Casimir bounds for a Heisenberg magnet in a field on the infinite trellis lattice

Site i has spin sᵢ and spin vector Sᵢ (ħ = 1), for which its name also stands. Letters name the sites of a cell, subscripts give the cell's coordinates, and H is the sum of h over all translations. Enclose the ground-state energy per cell, e₀, for
  h = a₀₀·a₁₀ + b₀₀·b₁₀ + 3a₀₀·b₀₀ + a₀₁·b₀₀ + a₁₁·b₀₀ − 13(a₀₀ᶻ + b₀₀ᶻ), with all spins 3/2

Bounds are rounded outwards (lower ones down, upper ones up). Percentages come from the rounded numbers as printed.

Giving each term its own lowest eigenvalue, e₀ ≥ −261/4. Larger blocks can do better, and the addition of angular momenta solves some of them. Translates of a term count as the same term.

Two groups of sites whose spins add up to p and q have, at total spin S, a scalar product of at least [S(S+1) − p(p+1) − q(q+1)]/2. When a block's field μ equals one of its allowed values of S, S(S+1)/2 − μS is least there. Allowing single bonds to take shares of the field, write h as the sum of the left sides in
  a₁₁·b₀₀ − 2(b₀₀ + a₁₁)ᶻ ≥ (6 − 2·(15/4))/2 − 4 = −19/4
  a₀₁·b₀₀ − 2(b₀₀ + a₀₁)ᶻ ≥ −19/4
  a₁₀·a₀₀ − 2(a₀₀ + a₁₀)ᶻ ≥ −19/4
  a₀₀·b₀₀ − (a₀₀ + b₀₀)ᶻ ≥ (2 − 2·(15/4))/2 − 1 = −15/4
  2[a₀₀·b₀₀ − 2(a₀₀ + b₀₀)ᶻ] ≥ 2[(6 − 2·(15/4))/2 − 4] = −19/2
  b₁₀·b₀₀ − 2(b₀₀ + b₁₀)ᶻ ≥ −19/4
The shared terms add up: −1·2 − 1·2 − 1·4 − 1 − 2·2 = −13 for a₀₀ᶻ; −1·2 − 1·2 − 1 − 2·2 − 1·4 = −13 for b₀₀ᶻ; 1 + 2 = 3 for a₀₀·b₀₀. So e₀ ≥ −129/4 = −32.25.

If the spins of two groups of sites add up to p ≥ q, the scalar product of their spin vectors is at least −q(p + 1). Allowing stars (a site with some of its neighbours), write h as the sum of the left sides in
  (9/10)[a₁₁·b₀₀ − 2(b₀₀ + a₁₁)ᶻ] ≥ (9/10)[(6 − 2·(15/4))/2 − 4] = −171/40
  (9/10)[a₀₁·b₀₀ − 2(b₀₀ + a₀₁)ᶻ] ≥ −171/40
  (9/10)[a₁₀·a₀₀ − 2(a₀₀ + a₁₀)ᶻ] ≥ −171/40
  (29/10)[a₀₀·b₀₀ − 2(a₀₀ + b₀₀)ᶻ] ≥ (29/10)[(6 − 2·(15/4))/2 − 4] = −551/40
  (9/10)[b₁₀·b₀₀ − 2(b₀₀ + b₁₀)ᶻ] ≥ −171/40
  (1/20)a₁₁·(b₀₀ + b₁₀ + a₀₁ + b₁₁ + a₂₁) ≥ −(1/20)·(3/2)·(17/2) = −51/80
  (1/20)b₁₀·(b₀₀ + a₁₀ + b₂₀ + a₁₁ + a₂₁) ≥ −51/80
Here 9/10 + 1/20 + 1/20 = 1 for a₁₁·b₀₀, a₀₁·b₀₀; −(9/10)·2 − (9/10)·2 − (9/10)·4 − (29/10)·2 = −13 for a₀₀ᶻ; −(9/10)·2 − (9/10)·2 − (29/10)·2 − (9/10)·4 = −13 for b₀₀ᶻ; 9/10 + (1/20)·2 = 1 for a₀₀·a₁₀, b₀₀·b₁₀; 29/10 + 1/20 + 1/20 = 3 for a₀₀·b₀₀. So e₀ ≥ −32.15.

Over all pairs of a group with total spin S, Σ Sᵢ·Sⱼ = [S(S+1) − Σ sᵢ(sᵢ+1)]/2. Allowing fully connected groups, write h as the sum of the left sides in
  (2/3)[a₁₀·a₀₀ − 2(a₀₀ + a₁₀)ᶻ] ≥ (2/3)[(6 − 2·(15/4))/2 − 4] = −19/6
  3[a₀₀·b₀₀ − 2(a₀₀ + b₀₀)ᶻ] ≥ 3[(6 − 2·(15/4))/2 − 4] = −57/4
  (1/3)[b₁₀·b₀₀ − 2(b₀₀ + b₁₀)ᶻ] ≥ (1/3)[(6 − 2·(15/4))/2 − 4] = −19/12
  (2/3)[b₀₀·b₁₀ + b₀₀·a₁₁ + b₁₀·a₁₁ − (7/2)(b₀₀ + b₁₀ + a₁₁)ᶻ] ≥ (2/3)[(63/4 − 3·(15/4))/2 − 49/4] = −20/3
  (1/6)[b₀₀·a₀₁ + b₀₀·a₁₁ + a₀₁·a₁₁ − (5/2)(b₀₀ + a₀₁ + a₁₁)ᶻ] ≥ (1/6)[(35/4 − 3·(15/4))/2 − 25/4] = −5/4
  (1/6)[b₀₀·a₀₁ + b₀₀·a₁₁ + a₀₁·a₁₁ − (7/2)(b₀₀ + a₀₁ + a₁₁)ᶻ] ≥ (1/6)[(63/4 − 3·(15/4))/2 − 49/4] = −5/3
Here 2/3 + 1/6 + 1/6 = 1 for a₀₀·a₁₀, a₁₁·b₀₀, a₀₁·b₀₀; −(2/3)·4 − 3·2 − (2/3)·(7/2) − (1/6)·5 − (1/6)·7 = −13 for a₀₀ᶻ; −3·2 − (1/3)·4 − (2/3)·7 − (1/6)·(5/2) − (1/6)·(7/2) = −13 for b₀₀ᶻ; 1/3 + 2/3 = 1 for b₀₀·b₁₀. So e₀ ≥ −343/12 ≥ −28.5834.

Allowing bipartite blocks (two groups with every bond between them), write h as the sum of the left sides in
  2[a₀₀·b₀₀ − 2(a₀₀ + b₀₀)ᶻ] ≥ −19/2
  (1/12)[b₀₀·b₁₀ + b₀₀·a₁₁ + b₁₀·a₁₁ − (5/2)(b₀₀ + b₁₀ + a₁₁)ᶻ] ≥ (1/12)[(35/4 − 3·(15/4))/2 − 25/4] = −5/8
  (5/12)[b₀₀·b₁₀ + b₀₀·a₁₁ + b₁₀·a₁₁ − (7/2)(b₀₀ + b₁₀ + a₁₁)ᶻ] ≥ (5/12)[(63/4 − 3·(15/4))/2 − 49/4] = −25/6
  (1/12)[b₀₀·a₀₁ + b₀₀·a₁₁ + a₀₁·a₁₁ − (5/2)(b₀₀ + a₀₁ + a₁₁)ᶻ] ≥ −5/8
  (5/12)[b₀₀·a₀₁ + b₀₀·a₁₁ + a₀₁·a₁₁ − (7/2)(b₀₀ + a₀₁ + a₁₁)ᶻ] ≥ −25/6
  (1/2)[(a₀₀ + b₁₀)·(b₀₀ + a₁₀) − 4(a₀₀ + b₀₀ + a₁₀ + b₁₀)ᶻ] ≥ (1/2)[(20 − 2·12)/2 − 16] = −9
Here 2 + (1/2)·2 = 3 for a₀₀·b₀₀; −2·2 − (1/12)·(5/2) − (5/12)·(7/2) − (1/12)·5 − (5/12)·7 − (1/2)·8 = −13 for a₀₀ᶻ; −2·2 − (1/12)·5 − (5/12)·7 − (1/12)·(5/2) − (5/12)·(7/2) − (1/2)·8 = −13 for b₀₀ᶻ; 1/12 + 5/12 + 1/2 = 1 for b₀₀·b₁₀, a₀₀·a₁₀; 1/12 + 5/12 + 1/12 + 5/12 = 1 for a₁₁·b₀₀, a₀₁·b₀₀. So e₀ ≥ −337/12 ≥ −28.0834.

For an upper bound, take the state, repeated under the translations (x, y) with x even, with
  b₀₀ + a₁₀ (spin 3) and a₀₀ + b₁₀ (spin 3) coupled to spin 4 up, with scalar product −2 and ⟨a₀₀ᶻ⟩ = ⟨b₀₀ᶻ⟩ = ⟨a₁₀ᶻ⟩ = ⟨b₁₀ᶻ⟩ = 1
In a group of sites at its largest spin p, Sᵢ acts as sᵢ/p times the group's spin, and an inner bond gives sᵢsⱼ. The moments follow from a rule: if spins p and q are coupled to total spin S with Sᶻ = S, the first has the mean z component [S(S+1) + p(p+1) − q(q+1)]/(2S + 2). A bond between separate factors of the state gives ⟨Sᵢᶻ⟩⟨Sⱼᶻ⟩. Two cells give e₀ ≤ [−1/2 − 1/2 + 3·(−1/2) + 1 + 1 + 1 + 1 + 3·(−1/2) + 1 + 1 − 13·4]/2 = −25.

Hence −28.0834 ≤ e₀ ≤ −25, a gap of 12% of the trial energy's depth below the spectrum's mean (at 0).